Nine impenetrable particles of unequal masses

Point particles of masses 2, 2, 3, 6, 3, 2, 6, 2 and 3 keep that order in a hard box of length 1. H = −Σ(1/mᵢ)∂ᵢ², and ψ vanishes at every contact, so this is a billiard in a 9-simplex. Bound its ground energy E, in units of π².

Bounds are rounded outwards (lower ones down, upper ones up). Percentages come from the printed bounds.

Equal masses m are free fermions with E = 285/m, and adding mass lowers E, so 95/2 ≤ E ≤ 285/2.

Let s₀, …, s₉ be the gaps. Their product φ is positive, and its local energy Hφ/φ, whose minimum is a lower bound (Barta), is 1/(s₀s₁) + 1/(s₁s₂) + 2/(3s₂s₃) + 1/(3s₃s₄) + 2/(3s₄s₅) + 1/(s₅s₆) + 1/(3s₆s₇) + 1/(s₇s₈) + 2/(3s₈s₉). Apply AM–GM with the weights (8, 6, 6, 4, 5, 7, 3, 7, 7)/53. The resulting monomial is least at s = (8, 14, 12, 10, 9, 12, 10, 10, 14, 7)/106, so π²E ≥ 8×53³/(7⁷·8⁸·9⁹·10³⁰·12³⁰·14⁴²·15⁵·16⁸·18⁹·21⁷·24⁴)^(1/53), or E ≥ 63.36.

Dropping the kinetic energy of every (k + 1)-th particle turns it into a wall that may stand anywhere. A block between walls costs e/length², and by Hölder the blocks together cost at least (Σ∛e)³. Unequal blocks are triangles and tetrahedra, certified by finite elements. Their e and all cube roots are rounded down.

k | frozen particles | blocks' masses and e | cost
1 | 1, 3, 5, 7, 9 | (2) 1/2; (6) 1/6; (2) 1/2; (2) 1/2 | (0.793 + 0.550 + 0.793 + 0.793)³ ≥ 25.12
1 | 2, 4, 6, 8 | (2) 1/2; (3) 1/3; (3) 1/3; (6) 1/6; (3) 1/3 | (0.793 + 0.693 + 0.693 + 0.550 + 0.693)³ ≥ 40.07
2 | 1, 4, 7 | (2, 3) 2.062; (3, 2) 2.062; (2, 3) 2.062 | (1.272 + 1.272 + 1.272)³ ≥ 55.56
2 | 2, 5, 8 | (2) 1/2; (3, 6) 1.214; (2, 6) 1.555; (3) 1/3 | (0.793 + 1.066 + 1.158 + 0.693)³ ≥ 51.06
2 | 3, 6, 9 | (2, 2) 5/2; (6, 3) 1.214; (6, 2) 1.555 | (1.357 + 1.066 + 1.158)³ ≥ 45.92
3 | 1, 5, 9 | (2, 3, 6) 4.415; (2, 6, 2) 5.418 | (1.640 + 1.756)³ ≥ 39.16
3 | 2, 6 | (2) 1/2; (3, 6, 3) 3.907; (6, 2, 3) 4.358 | (0.793 + 1.575 + 1.633)³ ≥ 64.04
3 | 3, 7 | (2, 2) 5/2; (6, 3, 2) 4.415; (2, 3) 2.062 | (1.357 + 1.640 + 1.272)³ ≥ 77.79
3 | 4, 8 | (2, 2, 3) 6.125; (3, 2, 6) 4.358; (3) 1/3 | (1.829 + 1.633 + 0.693)³ ≥ 71.73

Each particle moves in k of its k + 1 rows, so E ≥ 25.12 + 40.07 ≥ 65.19, E ≥ (55.56 + 51.06 + 45.92)/2 ≥ 76.27 and E ≥ (39.16 + 64.04 + 77.79 + 71.73)/3 ≥ 84.24. From above, try Πsᵃ, with a power a for each gap.

gap | adjacent Σ1/m | a | Σ(1/m)/(2a − 1) | mean s
s₀ | 1/2 | 5/4 | 1/3 | 3.5/38.5 = 0.091
s₁ | 1/2 + 1/2 = 1 | 7/4 | 2/5 | 4.5/38.5 = 0.117
s₂ | 1/2 + 1/3 = 5/6 | 3/2 | 5/12 | 4/38.5 = 0.104
s₃ | 1/3 + 1/6 = 1/2 | 5/4 | 1/3 | 3.5/38.5 = 0.091
s₄ | 1/6 + 1/3 = 1/2 | 5/4 | 1/3 | 3.5/38.5 = 0.091
s₅ | 1/3 + 1/2 = 5/6 | 3/2 | 5/12 | 4/38.5 = 0.104
s₆ | 1/2 + 1/6 = 2/3 | 3/2 | 1/3 | 4/38.5 = 0.104
s₇ | 1/6 + 1/2 = 2/3 | 3/2 | 1/3 | 4/38.5 = 0.104
s₈ | 1/2 + 1/3 = 5/6 | 3/2 | 5/12 | 4/38.5 = 0.104
s₉ | 1/3 | 5/4 | 2/9 | 3.5/38.5 = 0.091

With Σ(2a + 1) = 38.5 and the fourth column's sum, Dirichlet's integral gives π²E ≤ 37.5×36.5×(637/180)/4. A polynomial factor improves on it:

degree | terms | E ≤ | excess over 84.24 | time
0 | 1 | 122.7 | 46% | 4 ms
1 | 10 | 121.9 | 45% | 5 ms
2 | 55 | 112.4 | 33% | 8 ms
3 | 220 | 110.3 | 31% | 60 ms

So 84.24 ≤ E ≤ 110.3, where the lower bound is that of k = 3. The last trial state has the mean gaps (0.091, 0.117, 0.109, 0.093, 0.092, 0.109, 0.101, 0.101, 0.107, 0.080).